Building the Kantorovich potential of five electrons on 11 sites of a triangular lattice

A finite lattice model has five electrons, at most one per site. Along two unit vectors at 60°, the sites are A (3,0), B (2,1), C (3,1), D (4,1), E (0,2), F (1,2), G (2,2), H (3,2), J (1,3), K (2,3), L (1,4):

      A
     B C D
  E F G H
     J K
      L

The Coulomb pair energy 36/r is rounded to w = 36, 21, 18, 14, 12, 10, 10 at squared distances r² = 1, 3, 4, 7, 9, 12, 13. The mean occupations are ρ = A 0.6, B 0.8, C 0.6, D 0.2, E 0.4, F 0.6, G 0.6, H 0.4, J 0.4, K 0.2, L 0.2. A plan is a mixture of configurations (lists of occupied sites) with these means, and V is the least mean repulsion of any plan. No quantum state with these occupations has less.

The pair energies are
   B  C  D  E  F  G  H  J  K  L
A 36 36 21 14 18 21 18 14 14 10
B    36 18 21 36 36 21 21 18 14
C       36 14 21 36 36 18 21 14
D          10 14 21 36 14 18 12
E             36 18 12 21 14 14
F                36 18 36 21 18
G                   36 36 36 21
H                      21 36 18
J                         36 36
K                            36

Given any potential u on the sites, call a configuration's repulsion minus its sum of u its net energy. If c is the lowest of the 462 net energies, averaging gives V ≥ c + Σ u_i ρ_i. Start from the Hartree potential Σ_{j≠i} w_ij ρ_j, rounded: u = A 101, B 122, C 126, D 100, E 87, F 120, G 136, H 113, J 113, K 115, L 86. The lowest are ADEGK, ADFGK, with c = 187 − 101 − 100 − 87 − 136 − 115 = −352, so V ≥ −352 + 572.8 = 220.8.

If every lowest configuration has at most k electrons in a set S, but ρ(S) > k, raising u on S by δ gains δ(ρ(S) − k), until a fuller configuration ties. Each step scans many sets for an S with a large gain. It lists the configurations that are lowest, then one that ties with them soonest and its present net energy. A site written twice counts double, and is raised by 2δ.
1. S = ABCGH has ρ = 3 but gets 2 from ADEGK, ADFGK. AFGHL has 3 there, at 214 − 101 − 120 − 136 − 113 − 86 = −342, so δ = 10. Now u = (111, 132, 136, 100, 87, 120, 146, 123, 113, 115, 86), c = −372, V ≥ 230.8.
2. S = BF has ρ = 1.4 but gets at most 1 from ADEGK, ADFGK, AFGHL. ABFHK has 2 there, at 236 − 111 − 132 − 120 − 123 − 115 = −365, so δ = 7. Now u = (111, 139, 136, 100, 87, 127, 146, 123, 113, 115, 86), c = −379, V ≥ 233.6.
3. S = ABCG has ρ = 2.6 but gets 2 from ABFHK, ABFHL, ADFGK, AFGHL, BCFHL. ACFGK has 3 there, at 260 − 111 − 136 − 127 − 146 − 115 = −375, so δ = 4. Now u = (115, 143, 140, 100, 87, 127, 150, 123, 113, 115, 86), c = −387, V ≥ 236.
4. S = BEFGJ has ρ = 2.8 but gets 2 from ABFHK, ABFHL, ACFGK, ACFGL, ADFGK, AFGHL, BCFHL. ABEGH has 3 there, at 233 − 115 − 143 − 87 − 150 − 123 = −385, so δ = 2. Now u = (115, 145, 140, 100, 89, 129, 152, 123, 115, 115, 86), c = −391, V ≥ 237.6.
5. S = BFGJ has ρ = 2.4 but gets 2 from ABEGH, ABFHK, ABFHL, ACFGK, ACFGL, ADFGK, AFGHL, BCEGK, BCEHJ, BCFHL, BDEGK. ABGHJ has 3 there, at 260 − 115 − 145 − 152 − 123 − 115 = −390, so δ = 1. Now u = (115, 146, 140, 100, 89, 130, 153, 123, 116, 115, 86), c = −393, V ≥ 238.
6. S = ABCD has ρ = 2.2 but gets at most 2 from ABEGH, ABFHK, ABFHL, ABGHJ, ACFGK, ACFGL, ADFGK, AFGHL, BCEGK, BCEHJ, BCFHL, BDEGK. ABDFK has 3 there, at 214 − 115 − 146 − 100 − 130 − 115 = −392, so δ = 1. Now u = (116, 147, 141, 101, 89, 130, 153, 123, 116, 115, 86), c = −395, V ≥ 238.2.
7. S = ABCDEEFFGJ has ρ = 5.2 but gets at most 5 from ABDFK, ABDGJ, ABEGH, ABFHK, ABFHL, ABGHJ, ACFGK, ACFGL, ADFGK, BCDFK, BCEGK, BCEHJ, BCFHL, BDEGK. ABDEG has 6 there, at 216 − 116 − 147 − 101 − 89 − 153 = −390, so δ = 5. Now u = (121, 152, 146, 106, 99, 140, 158, 123, 121, 115, 86), c = −420, V ≥ 239.2.
8. S = BFGHJKL has ρ = 3.2 but gets at most 3 from ABDEG, ABDFG, ABDFK, ABDGJ, ABEGH, ACFGK, ACFGL, ADFGK, BCDFK, BCEGK, BCEHJ, BDEGJ, BDEGK. ABFGH has 4 there, at 276 − 121 − 152 − 140 − 158 − 123 = −418, so δ = 2. Now u = (121, 154, 146, 106, 99, 142, 160, 125, 123, 117, 88), c = −426, V ≥ 239.6.

The lowest configurations can now be mixed into ρ, and such a plan attains the bound:
probability | configuration | repulsion | sum of u
0.2 | ABDFG | 36 + 21 + 18 + 21 + 18 + 36 + 36 + 14 + 21 + 36 = 257 | 683
0.2 | ABFHJ | 36 + 18 + 18 + 14 + 36 + 21 + 21 + 18 + 36 + 21 = 239 | 665
0.2 | ACFGL | 36 + 18 + 21 + 10 + 21 + 36 + 14 + 36 + 18 + 21 = 231 | 657
0.2 | BCEGK | 36 + 21 + 36 + 18 + 14 + 36 + 21 + 18 + 14 + 36 = 250 | 676
0.2 | BCEHJ | 36 + 21 + 21 + 21 + 14 + 36 + 18 + 12 + 21 + 21 = 221 | 647
Hence V = 0.2·257 + 0.2·239 + 0.2·231 + 0.2·250 + 0.2·221 = 239.6, which is 46.76 below the mean field, Σ_{i<j} w_ij ρ_i ρ_j = 286.36. Relative to that 46.76, the gap was 40% initially, 13% after step 2, 4.3% after step 4, 3.0% after step 6 and 0.86% after step 7.

An error in the potential leaves the bound valid, at this price:
change | a lowest configuration | change in c | change in Σ u_i ρ_i | loss
u_B + 5 | ABDFG | −5 | 4 | 1
u_B − 5 | ACFGK | 0 | −4 | 4
u_C + 5 | ACFGK | −5 | 3 | 2
u_C − 5 | ABDFG | 0 | −3 | 3
u_G + 5 | ABDFG | −5 | 3 | 2
u_G − 5 | ABDFK | 0 | −3 | 3
u_H + 5 | ABEGH | −5 | 2 | 3
u_H − 5 | ABDFG | 0 | −2 | 2